Certified correlations of the spin-(1, 3/2, ½) Heisenberg diamond chain

Each cell n ∈ ℤ has spins aₙ, bₙ and cₙ of lengths 1, 3/2 and ½ (ħ = 1), and

H = Σₙ [aₙ·bₙ + aₙ·cₙ + bₙ·aₙ₊₁ + cₙ·aₙ₊₁ − 2 bₙ·cₙ].

Bound the mean of O = (aₙ·bₙ)², averaged over n, in every ground state, and then other correlations.

Bounds, including those on probabilities, are rounded outwards (lower ones down, upper ones up). Widths and probabilities come from the printed bounds.

The spectrum of O runs from 1 to 6.25. A matrix-product state of bond dimension χ = 48 has energy at most U = −6.3938 per cell. A ground state of H is a trial state for H + tΣₙO, so if that operator's energy is at least L(t), then t⟨O⟩ ≥ L(t) − U.

For t = 0.25, that operator is the sum of the translates of

K = a₂·b₂ + a₂·c₂ + b₁·a₂ + c₁·a₂ + 0.5 b₁·c₁ − 2.5 b₂·c₂ + 0.25 (a₂·b₂)².

The lowest sectors of K begin at −4.574 for total spin 1, −5.408 for 2 and −5.463 for 3. So ⟨O⟩ ≥ (−5.463 + 6.3938)/0.25 ≥ 3.723.

For t = −0.5, take

K = a₂·b₂ + a₂·c₂ + b₁·a₂ + c₁·a₂ + 0.4 b₁·c₁ − 2.4 b₂·c₂ − 0.5 (a₂·b₂)².

The lowest sectors of K begin at −7.829 for total spin 1, −8.869 for 2 and −8.9233 for 3. So ⟨O⟩ ≤ (−8.924 + 6.3938)/(−0.5) ≤ 5.061.

Averaged over translations, any state's density matrix on the consecutive sites b₁, c₁, a₂, b₂, c₂, a₃, b₃ (written b₁…b₃) has equal marginals on its first and last four spins. Minimizing the energy over all such matrices, at round values of t picked with hindsight from the optimization below, gives:

t | L(t) | ⟨O⟩
−0.5 | −8.824 | ≤ 4.861
−0.2 | −7.3508 | ≤ 4.785
−0.1 | −6.8907 | ≤ 4.969
0.1 | −6.0262 | ≥ 3.676
0.2 | −5.6245 | ≥ 3.846
0.5 | −4.546 | ≥ 3.695

With t optimized for each side, and shown rounded, the interval closes as follows. A longer cluster gave a lower L(0) and is left out. Each row rests on separate certificates, which are not printed. Widths are fractions of the operator's spectral range.

best cluster tried of each length, by L(0) | L(0) | best t (lower, upper) | ⟨O⟩ | width | time
a₁…a₂ | −7.50001 | 0.507, −13.3 | 2.888 to 6.242 | 64% | 0.3 s
b₁…c₂ | −6.50001 | 0.3017, −0.37 | 3.737 to 5.038 | 25% | 0.1 s
a₁…c₂ | −6.50001 | 0.3057, −0.388 | 3.747 to 5.006 | 24% | 0.3 s
b₁…b₃ | −6.449 | 0.2276, −0.2543 | 3.851 to 4.773 | 18% | 0.8 s

Without any U, b₁…b₃ allows 1 to 6.25; with U = −5.49999 (χ = 1), 2.333 to 5.890; with U = −6.153 (χ = 2), 3.216 to 5.306; with U = −6.365 (χ = 4), 3.737 to 4.874.

The same method bounds other means. The last two columns, from the density matrix that gives L(0) and from the trial state, are uncertified.

operator | spectral range | proved on b₁…b₃ | width | at L(0) | trial state
aₙ·bₙ | 4 | −2.015 to −1.613 | 10% | −1.832 | −1.835
aₙ·cₙ | 1.5 | −0.716 to −0.500 | 14% | −0.610 | −0.612
bₙ·cₙ | 2 | 0.727 to 0.75 | 1.2% | 0.750 | 0.750
(aₙ·bₙ)² | 5.25 | 3.851 to 4.773 | 18% | 4.325 | 4.328
cₙ·bₙ₊₁ | 2 | 0.646 to 0.748 | 5.1% | 0.720 | 0.687
aₙ·aₙ₊₁ | 3 | 0.704 to 0.981 | 9.2% | 0.893 | 0.838
bₙ·bₙ₊₁ | 6 | 1.997 to 2.228 | 3.9% | 2.156 | 2.062
cₙ·cₙ₊₁ | 1 | 0.208 to 0.25 | 4.2% | 0.242 | 0.229
aₙ·bₙ₊₁ | 4 | −1.532 to −0.906 | 16% | −1.251 | −1.166

These averages over n have consequences. The spins aₙ and bₙ are entangled for at least some n, as −1.613 < −1.5, the limit for separable states. The spins aₙ and cₙ add up to ½ with mean probability 66.6 to 81.1%. The spins bₙ and cₙ add up to 1 with mean probability 0.0 to 1.2%.